Casimir bounds for Cr₄Mn as a centred tetrahedron

Sites 1, 2, 3, 4 are Cr³⁺ (s = 3/2); site 5 is Mn²⁺ (s = 5/2). H = Σ J Sᵢ·Sⱼ over 10 bonds (model values, cm⁻¹):
J = 12 on 1–5, 2–5, 3–5, 4–5
J = 8 on 1–2, 1–3, 1–4, 2–3, 2–4, 3–4
Bound E₀, the lowest of its 1536 energies, by splitting H into solvable pieces.

Bounds are rounded outwards (lower ones down, upper ones up). Gaps come from the printed bounds.

If H is a sum of pieces, E₀ is at least the sum of their lowest eigenvalues. S(A) sums the spins on the sites A, so S(A)² = Σ s(s+1) + 2Σ Sᵢ·Sⱼ. Two such spins of sizes a and b, coupled to c (written a ⊗ b → c), have S(A)·S(B) = [c(c+1) − a(a+1) − b(b+1)]/2. Images are under the 24 symmetries generated by (3 4), (1 2) and (2 3).

Minimizing each bond, E₀ ≥ −6×8×(3/2)×(3/2 + 1) − 4×12×(3/2)×(5/2 + 1) = −432. That would need S₁·S(2,3,4,5) = −3×3.75 − 5.25 = −16.5, below its minimum −12.

A star is a site with some of its neighbours. A linear program shares the couplings among stars:
  4 S₁·S(2,3,4,5) ≥ −4×(3/2)×(7 + 1) = −48; likewise S₂·S(1,3,4,5), S₃·S(1,2,4,5) and S₄·S(1,2,3,5)
  8 S₅·S(1,2,3,4) ≥ −8×(5/2)×(6 + 1) = −140
Pairs in several pieces get their full J: 2×4 = 8 on 1–2; 8 + 4 = 12 on 1–5 (and pairs equivalent by symmetry). So E₀ ≥ −4×48 − 140 = −332. No weights do better: ⟨Sᵢ·Sⱼ⟩ = −61/24 on 1–2, 1–3, 1–4, 2–3, 2–4, 3–4; −4.375 on 1–5, 2–5, 3–5, 4–5 obeys all such inequalities at this energy. But it makes S(1…5)² = 23.75 + 2×(−6×61/24 − 4×4.375) = −41.75, below its minimum 0.75.

Adding cliques:
  2 S(1,2,3,5)² ≥ 0; likewise S(1,2,4,5)², S(1,3,4,5)² and S(2,3,4,5)²
Pairs in several pieces get their full J: 2×4 = 8 on 1–2; 3×4 = 12 on 1–5 (and pairs equivalent by symmetry). Subtract the squares' s(s+1) terms, 24×3.75 + 8×8.75 = 160. So E₀ ≥ −160. Bicliques such as S(1,2)·S(3,4,5) gain nothing.

S(A)², S(B)² and S(A)·S(B) commute, so mixed pieces are solvable too, bonded or not:
  12 S₅·S(1,2,3,4) + 4 S(1,2,3,4)² is least at 5/2 ⊗ 3 → 1/2: 12×(−10) + 4×12 = −72
Subtract the squares' s(s+1) terms, 16×3.75 = 60. So E₀ ≥ −72 − 60 = −132.

Any state's mean energy bounds E₀ from above. A collinear state with 2, 3, 4 down frustrates 1–5, 2–3, 2–4, 3–4 and gives −3×45 − 3×18 + 3×18 + 45 = −90. In a coupled state Sᵢ acts as gᵢS(A) (projection theorem), with g = 1 at first. Joining A to B adds the energy K times the product S(A)·S(B), where K = Σ J gᵢgⱼ over the bonds between them:
  Align S(1,5) to 4: g = 3/8 for s = 3/2 and 5/8 for s = 5/2, inner bonds 12×3.75 = 45.
  Align S(2,3,4) to 9/2: g = 1/3, inner bonds 3×8×2.25 = 54.
  S(1,5) with S(2,3,4), 4 ⊗ 9/2 → 1/2: product (0.75 − 20 − 24.75)/2 = −22, K = 3×8×(1/3)×(3/8) + 3×12×(1/3)×(5/8) = 10.5, energy −231.
So E₀ ≤ 45 + 54 − 231 = −132, with S = 1/2.

method | certified E₀ | relative gap to −132.00
10 bonds | ≥ −432.00 | 227%
+ 55 stars | ≥ −332.00 | 152%
+ 16 cliques | ≥ −160.00 | 21%
+ 25 bicliques | ≥ −160.00 | 21%
1 piece as above | ≥ −132.00 | 0
SDP, ⟨O†O⟩ ≥ 0 for O linear in the spins (2 moments, <0.1 s) | ≥ −138.76 | 5.1%
SDP, O quadratic (9 moments, <0.1 s) | ≥ −132.26 | 0.20%
collinear | ≤ −90.00 | 32%
coupled | ≤ −132.00 | 0

The bounds meet: E₀ = −132 cm⁻¹ exactly, and the coupled state minimizes every piece of the last split at once.